Enclosing the natural occupation numbers of nitrosoethylene

Nitrosoethylene, C₂H₃NO, is the planar all-trans zigzag CH₂–CH–N–O, numbered 1 to 4 in that order. Its chain bonds lie in the yz plane at ±30° to +y, with the even atoms towards +z, and all its angles are 120°. It has C1–C2 = 1.34, C2–N3 = 1.41, N3–O4 = 1.21 and C–H = 1.09 Å. Ĥ is the Coulomb Hamiltonian of 4 π electrons (26 more are frozen) in 4 orbitals: π₁² π₂² of Hartree–Fock (RHF) in cc-pVDZ, and the 2 virtual π combinations closest to the STO-3G space. Its rounded integrals define a finite-basis problem, not the continuum one. Energies are in mEh, with totals counted from E(RHF) = −206.691 Eh. The Fock levels are π₁ −595 (46% on O4), π₂ −405, π₃ 125 (35% on N3) and π₄ 314 (42% on C2). Percentages are uncertified weights of orbitals on atoms and, below, of vectors in excitations i → a of the RHF determinant (only the largest are listed).

ψ is the lowest of 20 ¹A′ states (in Cs), and n₁ ≥ … ≥ n₄ are the eigenvalues of its spin-summed one-electron density matrix. Given sharp floors L under its energy and β under the next level, bound them from the energies E and occupations of trial states φ: the normalized Møller–Plesset wavefunctions through a given order. Bounds are rounded outwards. Widths are taken from the printed bounds; other table entries, intermediate steps and diagnostics use unrounded values.

As an exception, sums of occupations come from their rounded bounds. The margin (±) from Weyl's inequality is rounded up.

The second ¹A′ level (32% π₂ → π₃), rounded down, is β = 262. A verified Cholesky factorization of Ĥ − β plus a rank-one term proves that only ψ lies below it (this step needs the whole matrix, and is not timed below). A converged Temple bound gives L ≈ −67.133. By Eckart, the angle between φ and ψ has sin²θ ≤ (E − L)/(β − L). Half of any orbital's occupation is a probability, sin²α, and no measurement separates two states by more than their angle, so α moves by at most θ. By min–max this holds for each n_k.

Order 2 lies 3.8955 above L, so θ ≤ arcsin √(3.8955/329.133) ≈ 0.1091. Its n₃ = 0.0723 has α = 0.1913, so ψ's lies between 2 sin²(0.1913 − θ) and 2 sin²(0.1913 + θ), in [0.013, 0.176]. Its n₂ = 1.9320 has α = 1.3853, so ψ's lies between 2 sin²(1.3853 − θ) and 2 sin²(1.3853 + θ), in [1.831, 1.989]. Weyl's inequality with the trace distance gives only n₃ = 0.0723 ± 0.218, which does not even prove it positive. The last column divides by the uncertified true n₃ = 0.117.
φ | dimension | ms to find φ | E − L | θ ≤ | true θ (uncertified) | n₂ of φ | of ψ | n₃ of φ | of ψ | width/n₃
RHF | 1 | <0.1 | 67.1 | 0.469 | 0.30 | 2 | [1.592, 2] | 0 | [0, 0.408] | 3.5
order 1 | 15 | <0.1 | 15.4 | 0.219 | 0.15 | 1.9680 | [1.771, 2] | 0.0344 | [0, 0.235] | 2.0
order 2 | 20 | <0.1 | 3.90 | 0.110 | 0.079 | 1.9320 | [1.831, 1.989] | 0.0723 | [0.013, 0.176] | 1.4
order 3 | 20 | <0.1 | 0.975 | 0.0545 | 0.038 | 1.9096 | [1.859, 1.950] | 0.0955 | [0.054, 0.148] | 0.80
order 4 | 20 | 0.1 | 0.233 | 0.0267 | 0.018 | 1.8976 | [1.872, 1.920] | 0.1077 | [0.084, 0.133] | 0.42
order 6 | 20 | 0.1 | 0.0134 | 0.00637 | 0.0045 | 1.8889 | [1.883, 1.895] | 0.1162 | [0.110, 0.123] | 0.11
order 8 | 20 | 0.2 | 0.00111 | 0.00184 | 0.0016 | 1.8875 | [1.8858, 1.8892] | 0.1175 | [0.1158, 0.1193] | 0.030

With order 8's θ ≤ 0.00184:
occupation | φ's natural orbital | in φ | α | in ψ
n₁ | 52% π₁ | 1.9373 | 1.3927 | [1.9359, 1.9386]
n₂ | 52% π₂ | 1.8875 | 1.3314 | [1.8858, 1.8892]
n₃ | 99% π₃ | 0.1175 | 0.2449 | [0.1158, 0.1193]
n₄ | 99% π₄ | 0.0577 | 0.1707 | [0.0564, 0.0590]

The weak occupations, from n₃ on, add up to [0.1722, 0.1783], while 4 less the others gives [0.1722, 0.1783]. Between 0.02 and 1.98, a common rule for choosing active orbitals, lie n₁ to n₄, and provably no others. Lowering L by 0.1 would widen n₃ to [0.101, 0.135], by 1 to [0.071, 0.175] and by 10 to [0.010, 0.329].

Varying C1–C2, with new orbitals, order 8 gives:
C1–C2 | E − L | β − L | θ ≤ | n₂ of φ | of ψ | n₃ of φ | of ψ
1.20 Å | 0.000478 | 374 | 0.00114 | 1.8933 (π₁) | [1.8922, 1.8943] | 0.1094 (π₃) | [0.1084, 0.1105]
1.34 Å | 0.00111 | 329 | 0.00184 | 1.8875 (π₂) | [1.8858, 1.8892] | 0.1175 (π₃) | [0.1158, 0.1193]
1.50 Å | 0.00264 | 287 | 0.00304 | 1.8666 (π₂) | [1.8635, 1.8697] | 0.1402 (π₃) | [0.1370, 0.1433]
1.60 Å | 0.00428 | 265 | 0.00402 | 1.8435 (π₂) | [1.8391, 1.8479] | 0.1630 (π₃) | [0.1585, 0.1674]

So n₃ rises at each step from 1.20 Å to 1.60 Å.